Magnetization steps of spins 1/2 on a 13-site fragment of the honeycomb lattice

All 13 sites have spin s = 1/2. H = Σ J Sᵢ·Sⱼ over 12 bonds:
J = 1 on 1–2, 1–3, 3–4, 4–7, 5–8, 6–7, 6–9, 7–10, 8–9, 10–11, 11–12, 12–13
Bound the lowest energy E(S) of each total spin. With M the total Sᶻ, which M are provably the ground state's in H − hM?

Bounds on E(S) are rounded outwards (lower ones down, upper ones up), and the largest ε is rounded up. Gaps, steps and percentages come from the printed numbers.

The polarized state has E(13/2) = 12×0.25 = 3. A magnon Σ uᵢS⁻ᵢ lowers this by ε if εuᵢ = Σⱼ J sⱼ(uᵢ − uⱼ). Here Σⱼ J sⱼ is 1 on {1,3,4,6,8…12}, 0.5 on {2,5,13} and 1.5 on {7}, which leads to ε(ε − 1/2)²(ε³ − 3ε² + (9/4)ε − 1/8)²(ε⁴ − 5ε³ + (33/4)ε² − 5ε + 13/16) = 0. The largest ε is the top root of ε⁴ − 5ε³ + (33/4)ε² − 5ε + 13/16, just under 2.2478. Magnons are bosons whose hard cores and SᶻSᶻ repulsion (J > 0) only raise the energy, so E(13/2 − k) ≥ 3 − 2.2478k, and ε is the saturation field.

For S = 5/2, split H − (5/4)M into solvable pieces, whose minima add up to a lower bound. S(A) sums the spins on the sites A, and a ⊗ b → c gives the sizes of two spins and of their sum. M′ is a piece's own M:
  (1/2) S₁·S₂ − (1/2)M′ is least at 1/2 ⊗ 1/2 → 0: (1/2)×(−3/4) − (1/2)×0 = −3/8; likewise S₅·S₈ and S₁₂·S₁₃
  (1/2) S₃·S₄ − (1/2)M′ is least at 1/2 ⊗ 1/2 → 0: (1/2)×(−3/4) − (1/2)×0 = −3/8; likewise S₆·S₉ and S₁₀·S₁₁
  (1/12) S₄·S₇ − (1/12)M′ is least at 1/2 ⊗ 1/2 → 0: (1/12)×(−3/4) − (1/12)×0 = −1/16; likewise S₆·S₇ and S₇·S₁₀
  (1/2) S₁·S(2,3) − (3/4)M′ is least at 1/2 ⊗ 1 → 1/2: (1/2)×(−1) − (3/4)×(1/2) = −7/8; likewise S₈·S(5,9) and S₁₂·S(11,13)
  (1/2) S₃·S(1,4) is least at 1/2 ⊗ 1 → 1/2: (1/2)×(−1) = −1/2; likewise S₉·S(6,8) and S₁₁·S(10,12)
  (2/9) S₇·S(4,6) − (1/3)M′ is least at 1/2 ⊗ 1 → 1/2: (2/9)×(−1) − (1/3)×(1/2) = −7/18; likewise S₇·S(4,10) and S₇·S(6,10)
  (17/36) S₇·S(4,6,10) is least at 1/2 ⊗ 3/2 → 1: (17/36)×(−5/4) = −85/144
Bonds in several pieces get their full J: 2×1/2 = 1 on 1–2, 1–3, 3–4; 17/36 + 2×2/9 + 1/12 = 1 on 4–7 (and bonds equivalent by symmetry). The pieces' fields total 3/4 + 1/2 = 5/4 on 1, 2, 3, 5, 8, 9, 11, 12, 13; 1/2 + 2×1/3 + 1/12 = 5/4 on 4, 6, 10; 3×1/3 + 3×1/12 = 5/4 on 7. The sum is −3×3/8 − 3×3/8 − 3×1/16 − 3×7/8 − 3×1/2 − 3×7/18 − 85/144 = −599/72, so at M = S, E(S) ≥ −599/72 + (5/4)S.

A moment bound minimizes ⟨H⟩ requiring only ⟨O†O⟩ ≥ 0 for spin polynomials O of a given degree (at degree 3, scalars and vectors on connected sites), and that S² acts as S(S+1) in the moments used. From degree 2 it also uses two facts about a sector's lowest state: ⟨[H, Sᵢ·Sⱼ×Sₖ]⟩ = 0, and ⟨[O, [H, O]]⟩ ≥ 0 for O = Σ c Sᵢ·Sⱼ. At S = 5/2 the sizes are 20 (<0.1 s), 414 (0.3 s) and 508 (0.5 s) moments. Certified bounds on E(S), with the pieces retuned for each S:
S | multiplets | magnons ≥ | pieces ≥ | degree 1 ≥ | degree 2 ≥ | degree 3 ≥ | trial ≤
11/2 | 12 | 0.752 | 0.600 | −4.556 | 0.752 | 0.752 | 0.753
9/2 | 65 | −1.496 | −1.445 | −6.038 | −1.074 | −1.016 | −0.978
7/2 | 208 | −3.744 | −3.445 | −7.207 | −2.765 | −2.695 | −2.645
5/2 | 429 | −5.992 | −5.195 | −8.075 | −4.186 | −4.157 | −4.139
3/2 | 572 | −8.239 | −5.912 | −8.664 | −4.965 | −4.899 | −4.854
1/2 | 429 | −10.487 | −6.000 | −9.001 | −5.515 | −5.511 | −5.509

Relative to the spectrum's width, about 3 + 5.509 = 8.509, the worst gaps to the trial energies are 59% for magnons (at S = 1/2), 12% for pieces (at S = 3/2), 62% for degree 1 (at S = 11/2), 1.4% for degree 2 (at S = 7/2) and 0.59% for degree 3 (at S = 7/2).

M = S is lowest wherever its trial energy − hS is below the lower bound − hS′ of every other spin S′. That proves these steps below saturation:
  M = 1/2 between h = 0 and −4.899 + 5.509 = 0.61
  M = 3/2 between h = −4.854 + 5.511 = 0.657 and −4.157 + 4.854 = 0.697
  M = 5/2 between h = −4.139 + 4.899 = 0.76 and −2.695 + 4.139 = 1.444
  M = 7/2 between h = −2.645 + 4.157 = 1.512 and −1.016 + 2.645 = 1.629
  M = 9/2 between h = −0.978 + 2.695 = 1.717 and 0.752 + 0.978 = 1.73
  M = 11/2 between h = 0.753 + 1.016 = 1.769 and 3 − 0.753 = 2.247
The widest of these, at 5/13 of the full M, spans 30% of the saturation field. The graph is bipartite, so Lieb–Mattis gives S = 1/2 at h = 0 without any numerics.